16 s and d bosons between the U(5) and SU(3) limits: the lowest L = 8 level

In the interacting boson model of a nucleus, 16 bosons occupy one s and five d states. With n_d the number of d bosons, d̃_m = (−1)^m d_(−m) and T_k = [d† × d̃] coupled to rank k,
H = 130 n_d − Q·Q, Q = d†s + s†d̃ − (√7/2) T₂,
in units of the quadrupole strength. Bound E, the lowest energy with angular momentum L = 8.

After allowing for any numerical error, bounds are rounded outwards (lower ones down, upper ones up), and gaps come from the printed numbers. In the pair matrices, diagonal elements are rounded down, and the others away from zero.

Q is a generator of SU(3), and Q·Q = C/2 − 3L(L + 1)/8, with the Casimir C = λ² + μ² + λμ + 3λ + 3μ. So at L = 8, H = f − 0.5 C, with f = 130 n_d + 27, and E is at least the sum of the parts' minima. This L needs n_d ≥ 4, so f ≥ 547. With C ≤ 32·35 (at λ = 32, μ = 0), E ≥ 547 − 560 ≥ −13.00.

H is also a sum over 120 pairs, once one-body terms are shared among 15 partners. On the pair states (s², d²) of spin 0, (sd, d²) of spin 2 and d² of spin 4, the pair Hamiltonian, rounded so that its lowest eigenvalues can only fall, is [−0.6667, −4.4722; −4.4722, 13.4666], [6.15, 3.7417; 3.7417, 17.7166] and 15.9666, with lowest eigenvalues ≥ −1.963, 5.0451 and 15.9666. So E ≥ 120·(−1.963) ≥ −235.56. Fixing ⟨L·L⟩ = 72 gives −5.11. That optimum is no state, since its unrounded moments give ⟨|d†s − s†d̃|²⟩ ≈ −45 and ⟨T₃·T₃⟩ ≈ −0.27.

Squares of one-body operators can't be negative, so they can be subtracted from H first, as can any multiple of L·L − 72, which vanishes in this sector. The best choice, rounded, is O₁†·O₁ + 1.823 (L·L − 72), with O₁ = −0.36 d†s + 2.28 s†d̃ + 0.03 (√7/2) T₂. The pair matrices become [0.3407, −0.8015; −0.8015, 34.2815], [0.7967, 3.6339; 3.6339, 27.5974] and 0.3238, with lowest eigenvalues ≥ 0.3217, 0.3127 and 0.3238. So E ≥ 120·0.3127 ≥ 37.52. Unrounded, the bound is 38.62. Reoptimized, it falls to −5.00 without the squares of rank 2, while any other one kind can be left out to these digits.

The lowest L = 8 states of the three symmetry limits, and diagonalization (602 states), give upper bounds. The relaxations' moments are uncertified.
source | bound on E | ⟨n_d⟩ | ⟨n_d²⟩ | ⟨Q·Q⟩
U(5) vibrator | ≤ 347.01 | 4.00 | 16.00 | 173.00
O(6) γ-soft rotor | ≤ 685.13 | 7.88 | 65.74 | 339.58
SU(3) rotor | ≤ 859.26 | 10.71 | 118.09 | 533.00
diagonalization | ≤ 310.53 | 4.36 | 19.57 | 256.43
with squares (30 ms) | ≥ 38.62 | 1.16 | 17.78 | 111.62
pairs and L·L (20 ms) | ≥ −5.11 | 1.58 | 25.31 | 210.71
So 38.62 ≤ E ≤ 310.53, with the lower bound from the unrounded squares, which aren't printed. Relative to the quadrupole energy 256.43, the gaps are 126% for the separate Casimirs, 123% for pairs with ⟨L·L⟩ fixed and 106% with squares. Those last two fix only the mean of L·L, and mixing 3/44 of the true L = 32 level into the L = 0 one meets that at the energy (3/44)·1916.00 + (41/44)·(−92.00) ≈ 44.91, which no positivity condition could exclude.

Two lower bounds and the upper bound, for even L up to 8:
L | Casimirs | with squares | E ≤
0 | −560.00 | −92.10 | −92.00
2 | −427.75 | −81.42 | 4.64
4 | −292.50 | −56.09 | 103.31
6 | −154.25 | −16.06 | 205.07
8 | −13.00 | 38.62 | 310.53
E(2) − E(0) lies between 10.58 and 96.74, and the ratio [E(4) − E(0)]/[E(2) − E(0)] between 0.37 and 18.47.